Choosing operators to bound the splitting between two spin states: one C–C σ bond and one C–N σ bond of the molecule CC(C)=NB=N with its C2–C3 bond stretched to 2.10 Å

The molecule C₃H₇BN₂ (SMILES CC(C)=NB=N, with its heavy atoms numbered from the left), with its C2–C3 bond stretched from 1.51 to 2.10 Å. Bond lengths in Å: C2–N4 1.26. We keep 4 electrons in 4 localized RHF/6-31G orbitals, and freeze the other 40. Filled in the mean field: 1 = σ(C2–N4), 2 = σ(C2–C3). Empty: 3 = σ*(C2–C3), 4 = σ*(C2–N4).

Let a_p and b_p remove an up and a down electron from orbital p, and E_pq = a_p†a_q + b_p†b_q. Then H = Σ h_pq E_pq + ½ Σ (pq|rs) (E_pq E_rs − δ_qr E_ps) is defined by these rounded integrals, with h_pq = h_qp and (pq|rs) = (qp|rs) = (rs|pq). Any others are set to zero. That can drop small repulsion integrals, apart from their mean field, which we add to h. With that and the rounding, this H is only a model of the active space. Energies are in millihartree.
h11 = −2618, h22 = −1747, h33 = −1367, h44 = −1151, h12 = −93, h14 = −65, h23 = −261, h24 = −44, h34 = −58
(11|11) = 821, (11|22) = 360, (11|33) = 385, (11|44) = 740, (22|22) = 530, (22|33) = 503, (22|44) = 380, (33|33) = 519, (33|44) = 404, (44|44) = 725
(12|12) = 12, (13|13) = 17, (14|14) = 163, (23|23) = 153, (24|24) = 19, (34|34) = 25
(11|13) = −32, (11|14) = −51, (11|23) = 121, (11|24) = 34, (11|34) = 16, (22|12) = 17, (22|13) = 23, (22|14) = 63, (22|23) = 30, (22|24) = −8, (22|34) = −3, (33|12) = 12, (33|13) = 18, (33|14) = 56, (33|23) = 12, (33|24) = −5, (33|34) = −4, (44|13) = −27, (44|14) = −34, (44|23) = 132, (44|24) = 21, (44|34) = 4
(12|13) = 11, (12|14) = 17, (12|23) = 15, (12|24) = 9, (12|34) = 11, (13|14) = 15, (13|23) = −2, (13|24) = 8, (13|34) = 10, (14|23) = 37, (14|24) = −13, (14|34) = −19, (23|24) = 2, (23|34) = −6, (24|34) = 19

Let E₁ be the lowest energy of this finite-basis H for 4 electrons with total spin 0 (sector 1), and E₂ that for 4 electrons with total spin 1 (sector 2), in the same orbitals. To bound E₂ − E₁ we need both energies from both sides. ⟨H⟩ is linear in the moments γ_pq = ⟨E_pq⟩ and Γ(pq|rs) = ⟨E_pq E_rs⟩ − δ_qr γ_ps, the spin-free one- and two-electron reduced density matrices (RDMs). As H is real, we can take the state to be real, with γ_pq = γ_qp and Γ(pq|rs) = Γ(rs|pq) = Γ(qp|sr). Minimizing ⟨H⟩ over all values of the moments that meet a chosen set of necessary conditions is a semidefinite program, and gives a lower bound (the variational 2-RDM method, or bootstrap).

Our operators are the excitations E_pq, the triplet excitations M_pq = √6 b_p†a_q, the singlet pairs S_pq = b_q a_p + b_p a_q, the triplet pairs T_pq = √6 a_q a_p, the hole pairs S† and T†, and c_p = √2 a_p and c†. The square roots only clear fractions. Averaging a state over all directions of its spin leaves γ and Γ unchanged, so we always do so, for trial states too. Then γ and Γ determine the averages of our operators' products. Normal ordering gives
⟨E_pq†E_rs⟩ = δ_pr γ_qs + Γ(qp|rs)
⟨M_pq†M_rs⟩ = 3δ_pr γ_qs − Γ(qp|rs) − 2Γ(qs|rp)
⟨S_pq†S_rs⟩ = Γ(pr|qs) + Γ(ps|qr)
⟨T_pq†T_rs⟩ = Γ(pr|qs) − Γ(ps|qr)
For holes, add 2δ_pq w_rs + 2δ_rs w_pq − δ_ps w_rq − δ_rq w_ps to each Γ(pq|rs), where w = δ − γ.

The N-representability conditions that we impose are:
- Sum rules, two for the number of electrons and one for the total spin: in sector 1, Σ γ_pp = 4, Σ_r Γ(pq|rr) = 3γ_pq and Σ_r Γ(pr|rq) = 0, and in sector 2, Σ γ_pp = 4, Σ_r Γ(pq|rr) = 3γ_pq and Σ Γ(pq|qp) = −4.
- Box bounds: 0 ≤ γ_pp ≤ 2, 0 ≤ Γ(pp|qq) ≤ 4, and any other γ is within ±1 and Γ within ±2.
- ⟨A†A⟩ ≥ 0 for each single operator A above.
- The square O†O has ⟨O†O⟩ ≥ 0 for every real combination O of the operators in a chosen basis, so that their moment matrix ⟨A†B⟩ is positive semidefinite. It has a block for each type of operator, and the constant 1 counts as type E. Complete blocks give the P (S, T), Q (S†, T†) and G (E, M) conditions.

This H is small enough to diagonalize, so we do that first. To make a trial state for each sector, we take the main kets of its exact lowest state, and optimize and round their amplitudes. Each trial state, which we don't normalize, gives an upper bound. In its kets, pq creates the singlet pair a_p†b_q† + a_q†b_p†, pp creates a_p†b_p†, and a lone p creates a_p†.
ψ₁ = 500|11 22⟩ − 88|11 33⟩ − 28|22 44⟩ − 5|12 33⟩ + 5|33 44⟩ − 4|14 23⟩ − 3|11 34⟩ − 3|11 44⟩ + 3|12 34⟩ − 3|12 44⟩ − 3|22 33⟩ − 3|22 34⟩
Its energy is U₁ ≈ −6001.446, and its correlation energy, counted from its first ket, is 38. The orbitals hold 1.99, 1.94, 0.06 and 0.01 electrons.

ψ₂ = 200|11 2 3⟩ − 18|22 1 3⟩ + 11|11 2 4⟩ − 11|44 2 3⟩ − 2|22 3 4⟩ + 2|33 2 4⟩ + 2|44 1 2⟩ − |13 2 4⟩
Its energy is U₂ ≈ −5735.984, and its correlation energy, counted from the determinant of its most occupied natural orbitals, is 9.7. The orbitals hold 1.99, 1.01, 1.00 and 0.01 electrons, each rounded separately. We also solve each sector with complete blocks beforehand, and use those bounds and the exact energies to decide when to stop.

Each sector's gap is its U minus its lower bound, a gain is a rise of that bound, and the window on E₂ − E₁ is the sum of the two gaps. We use one basis for both sectors. We start with the operators that come nearest to annihilating ψ₁:
Block E: all but the constant, E11, E22, E31, E32, E41 and E42
Block M: all but M31, M32, M41 and M42
Block S: all but S11, S12 and S22
Block S†: all but S33†, S34† and S44†
Block T: all but T12
Block T†: all but T34†
Block c: c3, c4
Block c†: c1†, c2†
The bounds are then −6981 and −6746.

At each step we look for single operators or groups of up to three that would rule out either sector's minimizer, and shortlist them by cheap estimates that use the trial states. We try each candidate by solving both sectors again, and keep the one that narrows the window most per operator. Those that we show or work through are picked afterwards: the winner, the best for each sector alone, and a sample that favours the better ones. We give each with the lowest eigenvalue that its block would have at each sector's minimizer. It can gain only where that is negative. Choices are made before rounding, and ties or very near ties are broken arbitrarily. Gains, losses and computed bounds follow from the rounded gaps, so a very small gain or loss shows as zero. Moments, matrix entries, weights and other diagnostics are each rounded from unrounded values, so they can disagree in the last digits, or show as zero when small. Numbers are computed in floating point unless they are called proved. Proved bounds are rounded outwards, and their differences come from the printed numbers. By the minimizer we mean the optimal moments, taken near their analytic centre if they aren't unique.

The dual solution is a certificate: it writes ⟨H⟩ as the bound plus nonnegative terms, such as weighted squares. A term's slack is its value in ψ, so the slacks add up to the gap and show where the bound, or ψ, falls short. In a tight certificate, an operator's square can therefore have a large weight only if the operator nearly annihilates ψ. A certificate's split into squares isn't unique, so squares that we quote in different places can come from different splits.

Step 1. The gaps are 980 and 1010. We try 17 candidates, and show 8.
Sector 1. Terms with most slack, taking at most one from each block: 163(2 + Γ(14|14)) has 308; 153(2 + Γ(23|23)) has 254; 74(2 + Γ(14|23)) has 145.
Sector 2. Slack in each block or other part of the certificate, leaving out any that rounds to zero: box bounds 1000, E 2, M 1, S 3, S† 4.
Sector 2. Terms with most slack: 163(2 + Γ(14|14)) has 308; 153(2 + Γ(23|23)) has 306; 74(2 + Γ(14|23)) has 148.
Sector 2. The off-diagonal moments that lower the minimizer's energy most, relative to ψ₂, are Γ(14|14) = −2 (−0.11 in ψ₂; coefficient 163 in ⟨H⟩, counting every term with this moment), Γ(23|23) = −2 (0.00 in ψ₂; coefficient 153 in ⟨H⟩), Γ(14|22) = −2 (0.00 in ψ₂; coefficient 126 in ⟨H⟩) and Γ(14|23) = −2 (0.00 in ψ₂; coefficient 74 in ⟨H⟩).
The minimizer in sector 1 has Γ(13|14) = −2 (−0.01 in ψ₁; coefficient 30 in ⟨H⟩), Γ(13|13) = −2 (−0.01 in ψ₁; coefficient 17 in ⟨H⟩), Γ(11|11) = 2, Γ(33|33) = 0, Γ(33|34) = 0, Γ(33|44) = 0 and Γ(34|43) = 0. For O = S11 + S33 + S34,
⟨O†O⟩ = 2Γ(11|11) + 2Γ(33|33) + [Γ(33|44) + Γ(34|43)] + 4Γ(13|13) + 4Γ(13|14) + 4Γ(33|34) = 4.00 + 0.00 + 0.00 − 8.00 − 8.00 + 0.00 = −12.00, against 4.0 in ψ₁.
add | eigenvalue in sector 1 | in sector 2 | gain in sector 1 | in sector 2
E22, E41, E42 | −4.9 | −5.8 | 643 | 635
E41 | −3.5 | −3.4 | 566 | 557
M31 | −10 | −11 | 239 | 239
M42 | −10 | −11 | 235 | 232
S11 | −5.7 | −5.7 | 412 | 408
S12 | −6.2 | −6.7 | 130 | 129
S22 | −5.5 | −7.2 | 326 | 354
S44† | −5.7 | −5.7 | 408 | 405
We keep E41, which moves an electron from σ(C2–N4) to σ*(C2–N4).

Step 2. The gaps are 414 and 453. We try 15 candidates, and show 8.
The minimizer in sector 2 has Γ(24|24) = −2 (0.00 in ψ₂; coefficient 19 in ⟨H⟩), Γ(22|22) = 0.03 and Γ(44|44) = 0.00. For O = S22 + S44,
⟨O†O⟩ = 2Γ(22|22) + 2Γ(44|44) + 4Γ(24|24) = 0.06 + 0.00 − 8.00 = −7.94, against 0.04 in ψ₂.
add | eigenvalue 1 | eigenvalue 2 | gain 1 | gain 2
E32 | −2.6 | −3.4 | 284 | 329
E42 | −2.6 | −3.0 | 77 | 77
M31 | −6.4 | −7.0 | 77 | 76
M32 | −8.6 | −10 | 309 | 252
M41 | −2.2 | −1.1 | 35 | 23
S12 | −3.7 | −4.1 | 42 | 44
S22 | −5.2 | −6.9 | 304 | 348
S33† | −5.2 | −6.9 | 300 | 346
We keep S22, which takes a singlet pair from σ(C2–C3). The new certificate in sector 2 has S22 in the square of S33 + 0.68 S22 + 0.3 S14 + 0.12 S44 + …, with weight 56, and its cross terms with S22 supply all of the coefficient 153 of Γ(23|23) in ⟨H⟩.

Step 3. The gaps are 109.7 and 104.6. We try 14 candidates, and show 8.
The minimizer in sector 1 has Γ(13|13) = −2 (−0.01 in ψ₁; coefficient 17 in ⟨H⟩), γ11 = 1.99, γ33 = 0.12, Γ(11|33) = 0.24 and Γ(13|31) = −0.12. For O = M13 − 0.6 M31,
⟨O†O⟩ = [3γ33 − 2Γ(11|33) − Γ(13|31)] + 0.36[3γ11 − 2Γ(11|33) − Γ(13|31)] + 3.6Γ(13|13) = 0.00 + 2.02 − 7.20 = −5.18, against 2.0 in ψ₁.
add | eigenvalue 1 | eigenvalue 2 | gain 1 | gain 2
E42 | −1.3 | −1.6 | 31.0 | 32.3
M31 | −6.5 | −7.0 | 83.2 | 76.4
M32 | −5.3 | −6.4 | 43.5 | 39.0
S12 | −3.8 | −4.1 | 46.3 | 44.0
S33† | −4.2 | −5.6 | 42.7 | 44.9
S34† | −1.7 | −1.9 | 37.6 | 35.9
T12 | −0.37 | −0.67 | 19.7 | 16.6
T34† | −0.37 | −0.66 | 19.7 | 16.0
We keep M31, which moves an electron from σ(C2–N4) to σ*(C2–C3) and flips its spin. The new certificate in sector 1 has M31 in the square of M24 + 0.35 M13 + 0.14 M14 − 0.08 M31 + …, with weight 106, and its cross terms with M31 supply all of the coefficient 16 of Γ(13|24) in ⟨H⟩.

Step 4. The gaps are 26.53 and 28.16. We try 16 candidates, and show 9.
Sector 1. Slack by part: E 16.3, M 5.4, S 2.2, S† 2.2, T 0.2, T† 0.2.
Sector 2. Slack by part: E 18.8, M 5.3, S 1.7, S† 2.1, T 0.2, T† 0.1.
Sector 2. Terms with most slack: the square of E14 + 0.34 E23 + 0.32 E12 − 0.23 E24 + … with weight 357 has 16; the square of M24 + 0.35 M13 − 0.33 M12 + 0.29 M14 + … with weight 44 has 5.
The minimizer in sector 1 has Γ(13|24) = 0.53 (0.00 in ψ₁; coefficient 16 in ⟨H⟩), Γ(14|23) = −0.42 (−0.04 in ψ₁; coefficient 74 in ⟨H⟩), Γ(11|22) = 3.80, Γ(12|21) = −1.90, Γ(33|44) = 0.01 and Γ(34|43) = 0.00. For O = T34 − 0.2 T12,
⟨O†O⟩ = [Γ(33|44) − Γ(34|43)] + 0.04[Γ(11|22) − Γ(12|21)] − 0.4[Γ(13|24) − Γ(14|23)] = 0.010 + 0.228 − 0.380 = −0.142, against 0.21 in ψ₁.
add | eigenvalue 1 | eigenvalue 2 | gain 1 | gain 2
1 | −0.00023 | −0.023 | 0.01 | 0.55
E32 | −0.17 | −0.35 | 9.98 | 6.34
M32 | −0.27 | −0.29 | 3.14 | 0.48
M42 | −0.019 | −0.028 | 1.12 | 0.26
S12 | −0.071 | −0.33 | 0.54 | 1.69
S33† | −0.093 | −0.56 | 1.50 | 2.31
S44† | −0.052 | −0.094 | 7.39 | 10.37
T12 | −0.14 | −0.0082 | 2.21 | 0.43
T34† | −0.14 | −0.000078 | 2.21 | 0.00
We keep S44†, which puts a singlet pair into σ*(C2–N4). To see why S11† and S44† go together, note that S11†|44 2 3⟩ = S44†|11 2 3⟩. These kets have amplitudes −11 and 200 in ψ₂, so they cancel in S11† + 0.055 S44†. Its square averages to 0.00089 in ψ₂, against 0.013 for S11† alone. The new certificate in sector 2 has S44† in the square of S11† − 0.13 S12† − 0.1 S13† + 0.1 S44† + …, with weight 274, and its cross terms with S44† supply 112 of the coefficient 163 of Γ(14|14) in ⟨H⟩.

Step 5. The gaps are 19.14 and 17.79. We try 15 candidates, and show 8.
Sector 2. Terms with most slack: the square of E23 + 0.76 E14 + 0.59 E12 − 0.4 E34 + … with weight 115 has 6.1; the square of M24 + 0.36 M13 + 0.34 M14 − 0.13 M31 + … with weight 60 has 4.4; the square of S11† − 0.14 S12† + 0.1 S44† − 0.05 S13† + … with weight 266 has 2.6.
The minimizer in sector 2 has Γ(13|23) = 0.42 (0.00 in ψ₂; coefficient −4 in ⟨H⟩), Γ(11|22) = 2.00, Γ(12|21) = −1.01 and Γ(33|33) = 0.01. For O = S33 − 0.6 S12,
⟨O†O⟩ = 2Γ(33|33) + 0.36[Γ(11|22) + Γ(12|21)] − 2.4Γ(13|23) = 0.02 + 0.36 − 1.01 = −0.63, against 0.36 in ψ₂.
add | eigenvalue 1 | eigenvalue 2 | gain 1 | gain 2
E31 | −0.16 | −0.22 | 3.57 | 2.04
E32 | −0.17 | −0.44 | 11.49 | 6.57
M32 | −0.27 | −0.60 | 3.87 | 0.77
M42 | −0.010 | −0.00040 | 0.58 | 0.03
S11 | −0.011 | −0.050 | 0.69 | 5.12
S12 | −0.067 | −0.50 | 0.36 | 1.30
S34† | −0.0058 | −0.023 | 0.19 | 1.22
T34† | −0.15 | −0.035 | 3.23 | 0.18
We keep E32, which moves an electron from σ(C2–C3) to σ*(C2–C3). Note that E23|11 33⟩ = E32|11 22⟩. These kets have amplitudes −88 and 500 in ψ₁, so they cancel in E23 + 0.18 E32. Its square averages to 0.0013 in ψ₁, against 0.061 for E23 alone. The new certificate in sector 1 has E32 in the square of E23 + 0.39 E14 + 0.19 E32 + 0.12 E12 + …, with weight 191, and its cross terms with E32 supply 71 of the coefficient 153 of Γ(23|23) in ⟨H⟩.

Step 6. The gaps are 7.65 and 11.22. We try 15 candidates, and show 9.
Sector 1. Terms with most slack: the square of M24 + 0.35 M13 + 0.23 M14 − 0.17 M34 + … with weight 109 has 2.2; the square of E14 + 0.26 E13 − 0.16 E24 − 0.15 E44 + … with weight 416 has 1.2; the square of S11† − 0.21 S12† − 0.11 S14† − 0.1 S13† + … with weight 252 has 0.6.
The minimizer in sector 2 has Γ(13|24) = −0.23 (0.00 in ψ₂; coefficient 16 in ⟨H⟩), γ11 = 1.97, γ44 = 0.021, Γ(13|31) = −0.98 and Γ(24|42) = −0.019. For O = E24 + 0.2 E31,
⟨O†O⟩ = [γ44 + Γ(24|42)] + 0.04[γ11 + Γ(13|31)] + 0.4Γ(13|24) = 0.002 + 0.040 − 0.092 = −0.050, against 0.043 in ψ₂.
add | eigenvalue 1 | eigenvalue 2 | gain 1 | gain 2
E11 | −0.0024 | −0.014 | 0.26 | 0.53
E31 | −0.036 | −0.058 | 1.51 | 3.39
E42 | −0.035 | −0.051 | 0.77 | 1.86
M32, M41 | −0.20 | −0.11 | 3.41 | 3.23
M41 | −0.032 | −0.023 | 2.02 | 1.12
M42 | −0.022 | −0.0040 | 0.95 | 0.23
S11 | −0.024 | −0.037 | 1.56 | 2.67
T12 | −0.00032 | −0.000003 | 0.02 | 0.00
T34† | −0.00032 | −0.00034 | 0.02 | 0.00
We keep E31, which moves an electron from σ(C2–N4) to σ*(C2–C3).

Step 7. The gaps are 6.14 and 7.83. We try 16 candidates, and show 8.
Sector 2. Terms with most slack: the square of E14 − 0.26 E24 + 0.17 E12 − 0.17 E44 + … with weight 404 has 1.8; the square of S11† − 0.34 S12† − 0.22 S14† + 0.09 S44† + … with weight 180 has 1.1; the square of S44 + 0.21 S33 − 0.2 S34 + 0.19 S23 + … with weight 69 has 0.9.
The minimizer in sector 2 has Γ(14|14) = −0.167 (−0.11 in ψ₂; coefficient 163 in ⟨H⟩), Γ(44|44) = 0.001 (0.006 in ψ₂) and Γ(11|11) = 1.96. For O = S44 + 0.1 S11,
⟨O†O⟩ = 2Γ(44|44) + 0.02Γ(11|11) + 0.4Γ(14|14) = 0.002 + 0.039 − 0.067 = −0.026, against 0.0085 in ψ₂.
add | eigenvalue 1 | eigenvalue 2 | gain 1 | gain 2
M32 | −0.051 | −0.00013 | 1.20 | 0.01
M32, M41, M42 | −0.10 | −0.014 | 2.31 | 1.11
M41, M42 | −0.021 | −0.012 | 1.31 | 0.98
S11 | −0.025 | −0.031 | 1.85 | 2.84
S12 | −0.013 | −0.017 | 0.42 | 0.79
S33† | −0.041 | −0.068 | 1.87 | 1.31
T12 | −0.00040 | −0.000074 | 0.04 | 0.01
T34† | −0.00040 | −0.000070 | 0.04 | 0.01
We keep S11, which takes a singlet pair from σ(C2–N4). Note that S44|44 2 3⟩ = S11|11 2 3⟩. These kets have amplitudes −11 and 200 in ψ₂, so they cancel in S44 + 0.055 S11. Its square averages to 0.00043 in ψ₂, against 0.012 for S44 alone. The new certificate in sector 2 has S11 in the square of S44 − 0.46 S14 + 0.28 S24 + 0.08 S11 + …, with weight 162, and its cross terms with S11 supply 53 of the coefficient 163 of Γ(14|14) in ⟨H⟩.

Step 8. The gaps are 4.29 and 4.99. We try 17 candidates, and show 8.
Sector 2. Slack by part: E 2.7, M 0.2, S 0.9, S† 1.1, T 0.1.
The minimizer in sector 1 has Γ(13|24) = −0.117 (0.00 in ψ₁; coefficient 16 in ⟨H⟩), Γ(11|22) = 3.87, Γ(12|21) = −1.93, Γ(14|23) = −0.062, Γ(33|44) = 0.012 and Γ(34|43) = −0.007. For O = S34 + 0.1 S12,
⟨O†O⟩ = [Γ(33|44) + Γ(34|43)] + 0.01[Γ(11|22) + Γ(12|21)] + 0.2[Γ(13|24) + Γ(14|23)] = 0.0050 + 0.0194 − 0.0358 = −0.0114, against 0.013 in ψ₁.
add | eigenvalue 1 | eigenvalue 2 | gain 1 | gain 2
E11 | −0.0013 | −0.0023 | 0.12 | 0.09
E11, E22 | −0.0072 | −0.0034 | 1.15 | 0.60
E42 | −0.0063 | −0.0052 | 0.79 | 0.73
M32, M41 | −0.081 | −0.0092 | 2.20 | 0.76
M32, M41, M42 | −0.082 | −0.014 | 2.36 | 0.96
S12 | −0.018 | −0.018 | 1.57 | 0.89
S33† | −0.023 | −0.024 | 1.35 | 0.54
S33†, S34† | −0.023 | −0.037 | 2.26 | 1.28
We keep S12, which takes a singlet pair from σ(C2–N4) and σ(C2–C3). The new certificate in sector 1 has S12 in the square of S34 − 0.38 S44 − 0.34 S33 + 0.06 S12 + …, with weight 129, and its cross terms with S12 supply 17 of the coefficient 74 of Γ(14|23) in ⟨H⟩.

Step 9. The gaps are 2.716 and 4.10. We try 15 candidates, and show 8.
The minimizer in sector 1 has Γ(13|13) = −0.041 (−0.012 in ψ₁; coefficient 17 in ⟨H⟩) and Γ(12|12) = 0.0003 (0.0028 in ψ₁; coefficient 12 in ⟨H⟩). For A = S11†, B = S22†, C = S33† and D = S44†,
⟨A†A⟩ = 4 − 4γ11 + 2Γ(11|11) = 0.016
⟨A†B⟩ = 2Γ(12|12) = 0.001, ⟨B†B⟩ = 4 − 4γ22 + 2Γ(22|22) = 0.122
⟨A†C⟩ = 2Γ(13|13) = −0.082, ⟨B†C⟩ = 2Γ(23|23) = −0.688, ⟨C†C⟩ = 4 − 4γ33 + 2Γ(33|33) = 3.87
⟨A†D⟩ = 2Γ(14|14) = −0.25, ⟨B†D⟩ = 2Γ(24|24) = −0.06, ⟨C†D⟩ = 2Γ(34|34) = 0.02, ⟨D†D⟩ = 4 − 4γ44 + 2Γ(44|44) = 3.98
So O = A + B + 0.2C + 0.1D has ⟨O†O⟩ = −0.035, against 0.0083 in ψ₁.
add | eigenvalue 1 | eigenvalue 2 | gain 1 | gain 2
1 | −0.00074 | −0.0034 | 0.069 | 0.07
E11, E22 | −0.0052 | −0.0048 | 0.644 | 0.30
E22 | −0.00066 | −0.0048 | 0.061 | 0.06
M32 | −0.015 | −0.000029 | 0.500 | 0.00
M32, M41 | −0.033 | −0.0056 | 0.781 | 0.52
M41 | −0.0050 | −0.0038 | 0.137 | 0.35
S33† | −0.021 | −0.027 | 0.751 | 0.35
T12 | −0.00038 | −0.00049 | 0.033 | 0.04
We keep S33†, which puts a singlet pair into σ*(C2–C3). Note that S22†|11 33⟩ = S33†|11 22⟩. These kets have amplitudes −88 and 500 in ψ₁, so they cancel in S22† + 0.18 S33†. Its square averages to 0.0005 in ψ₁, against 0.12 for S22† alone. The new certificate in sector 1 has S33† in the square of S22† − 0.63 S23† + 0.22 S11† + 0.19 S33† + …, with weight 66, and its cross terms with S33† supply 49 of the coefficient 153 of Γ(23|23) in ⟨H⟩.

Step 10. The gaps are 1.965 and 3.75. We try 14 candidates, and show 8.
Sector 1. Slack by part: E 0.39, M 0.46, S 0.62, S† 0.22, T 0.14, T† 0.14.
The minimizer in sector 1 has γ33 = 0.0623 (0.0612 in ψ₁) and γ44 = 0.0086 (0.0072 in ψ₁). For A = T23†, B = T14† and C = T34†,
⟨A†A⟩ = 6 − 3γ22 − 3γ33 + Γ(22|33) − Γ(23|32) = 0.00037
⟨A†B⟩ = Γ(12|43) − Γ(13|42) = 0.00047, ⟨B†B⟩ = 6 − 3γ11 − 3γ44 + Γ(11|44) − Γ(14|41) = 0.0007
⟨A†C⟩ = 3γ24 + Γ(23|34) − Γ(24|33) = −0.037, ⟨B†C⟩ = −3γ13 + Γ(13|44) − Γ(14|43) = 0.040, ⟨C†C⟩ = 6 − 3γ33 − 3γ44 + Γ(33|44) − Γ(34|43) = 5.81
So O = A − 0.8B + 0.01C has ⟨O†O⟩ = −0.00073, against 0.0020 in ψ₁.
add | eigenvalue 1 | eigenvalue 2 | gain 1 | gain 2
1 | −0.00033 | −0.0040 | 0.023 | 0.05
E11, E22, E42 | −0.0012 | −0.0064 | 0.275 | 0.50
E11, E42 | −0.00091 | −0.0047 | 0.076 | 0.33
M32, M41 | −0.044 | −0.0064 | 0.588 | 0.56
M41 | −0.0031 | −0.0033 | 0.111 | 0.31
S34† | −0.0020 | −0.0068 | 0.071 | 0.54
T12 | −0.00053 | −0.00068 | 0.037 | 0.05
T34† | −0.00053 | −0.000014 | 0.037 | 0.00
We keep S34†, which puts a singlet pair into σ*(C2–C3) and σ*(C2–N4). The new certificate in sector 2 has S34† in the square of S11† + 0.94 S12† + 0.55 S22† + 0.07 S34† + …, with weight 93, and its cross terms with S34† supply 26 of the coefficient 30 of Γ(13|14) in ⟨H⟩.

Step 11. The gaps are 1.894 and 3.21. We try 13 candidates, and show 7.
The minimizer in sector 1 has Γ(23|23) = −0.3434 (−0.3411 in ψ₁; coefficient 153 in ⟨H⟩) and Γ(14|23) = −0.051 (−0.043 in ψ₁; coefficient 74 in ⟨H⟩). For A = E23, B = E32, C = E41 and D = E22,
⟨A†A⟩ = γ33 + Γ(23|32) = 0.062242
⟨A†B⟩ = Γ(23|23) = −0.34345, ⟨B†B⟩ = γ22 + Γ(23|32) = 1.9384
⟨A†C⟩ = Γ(14|23) = −0.0513, ⟨B†C⟩ = Γ(14|32) = 0.0120, ⟨C†C⟩ = γ11 + Γ(14|41) = 1.99
⟨A†D⟩ = γ23 + Γ(22|23) = −0.0312, ⟨B†D⟩ = Γ(22|23) = −0.017, ⟨C†D⟩ = Γ(14|22) = 0.01, ⟨D†D⟩ = γ22 + Γ(22|22) = 3.88
So O = A + 0.18B + 0.025C + 0.01D has ⟨O†O⟩ = −0.00010, against 0.00084 in ψ₁.
add | eigenvalue 1 | eigenvalue 2 | gain 1 | gain 2
E11 | −0.00029 | −0.0014 | 0.025 | 0.01
E11, E22 | −0.00062 | −0.0016 | 0.171 | 0.05
E22 | −0.00028 | −0.0016 | 0.024 | 0.01
E42 | −0.00027 | −0.00022 | 0.055 | 0.02
M32 | −0.020 | −0.000006 | 0.311 | 0.00
M32, M41 | −0.043 | −0.0029 | 0.584 | 0.27
M41 | −0.0018 | −0.0019 | 0.072 | 0.17
We keep M32 and M41. Note that M14|22 44⟩ = −M41|11 22⟩. These kets have amplitudes −28 and 500 in ψ₁, so they cancel in M14 − 0.056 M41. Its square averages to 0.00063 in ψ₁, against 0.019 for M14 alone. The new certificate in sector 1 has M41 in the square of M14 − 0.47 M22 − 0.44 M33 − 0.06 M41 + …, with weight 49.

Step 12. The gaps are 1.310 and 2.940. We try 10 candidates, and show 6.
Sector 2. Slack by part: E 1.19, M 0.34, S 0.73, S† 0.61, T 0.01, T† 0.06.
Sector 2. Terms with most slack: the square of E13 − 0.9 E34 − 0.34 E23 − 0.18 E24 + … with weight 97 has 0.6; the square of S12† + 0.37 S14† + 0.3 S13† + 0.23 S22† + … with weight 107 has 0.44.
The minimizer in sector 1 has Γ(13|42) = −0.0006 (−0.0002 in ψ₁; coefficient 16 in ⟨H⟩) and Γ(11|24) = −0.020 (0.000 in ψ₁; coefficient 68 in ⟨H⟩). For A = T14, B = T23 and C = T12,
⟨A†A⟩ = Γ(11|44) − Γ(14|41) = 0.00049
⟨A†B⟩ = Γ(12|43) − Γ(13|42) = 0.00058, ⟨B†B⟩ = Γ(22|33) − Γ(23|32) = 0.00078
⟨A†C⟩ = Γ(11|24) − Γ(12|41) = −0.030, ⟨B†C⟩ = Γ(12|23) − Γ(13|22) = 0.025, ⟨C†C⟩ = Γ(11|22) − Γ(12|21) = 5.79
So O = A − 0.8B + 0.01C has ⟨O†O⟩ = −0.00036, against 0.0020 in ψ₁.
add | eigenvalue 1 | eigenvalue 2 | gain 1 | gain 2
1 | −0.00035 | −0.0028 | 0.025 | 0.021
1, E42 | −0.00075 | −0.0029 | 0.127 | 0.057
E11, E22 | −0.0016 | −0.0037 | 0.530 | 0.255
E11, E42 | −0.00076 | −0.0032 | 0.128 | 0.058
E42 | −0.00042 | −0.00018 | 0.104 | 0.021
T12 | −0.00028 | −0.000063 | 0.020 | 0.002
We keep E11 and E22. The sum E11 + E44 counts the electrons in σ(C2–N4) and σ*(C2–N4) together, and that number fluctuates much less than its parts: its variance is 0.00068 in ψ₁, against 0.014 for E11 alone. The new certificate in sector 1 has E11 in the square of E33 − E11 + E22 − 0.98 E44 + …, with weight 110.

With 14 operators added, the gaps are 0.780 and 2.685. We stop here, because little is left to gain in this way. Complete blocks would leave 0.660 and 2.639.

The sum-of-squares certificate for the conditions that we chose, rounded to rational numbers and verified in exact arithmetic, proves E₁ ≥ −6002.226. These are some of its main squares:
weight | operator | slack
679 | E14 + 0.11 E13 − 0.1 E24 − 0.09 E33 + … | 0.13
216 | E23 + 0.18 E32 + 0.11 E44 − 0.09 E33 + … | 0.09
104 | E11 − E22 − 0.99 E33 + 0.98 E44 + … | 0.20
35 | S22† − 0.19 S12† + 0.18 S33† + 0.16 S14† + … | 0.01
Since E14 takes an electron from the nearly empty σ*(C2–N4), it nearly annihilates ψ₁, and its square averages to only 0.0073 there.

The sum-of-squares certificate for the conditions that we chose, rounded to rational numbers and verified in exact arithmetic, proves E₂ ≥ −5738.669. These are some of its main squares:
weight | operator | slack
312 | E14 − 0.32 E24 + 0.3 E22 − 0.29 E11 + … | 0.38
238 | S14 − 0.38 S44 − 0.31 S34 + 0.17 S23 + … | 0.12
212 | M14 − 0.47 M44 − 0.29 M11 + 0.14 M12 + … | 0.49
53 | E11 − E22 + 0.96 E44 − 0.96 E33 + … | 0.22

With the trial states, we have proved −6002.226 ≤ E₁ ≤ −6001.445 and −5738.669 ≤ E₂ ≤ −5735.984, and so 262.776 ≤ E₂ − E₁ ≤ 266.242. In particular, sector 1 is the lower. This holds for this rounded H, and is not a bound for the real molecule. Our earlier diagonalization gave E₂ − E₁ ≈ 265.296.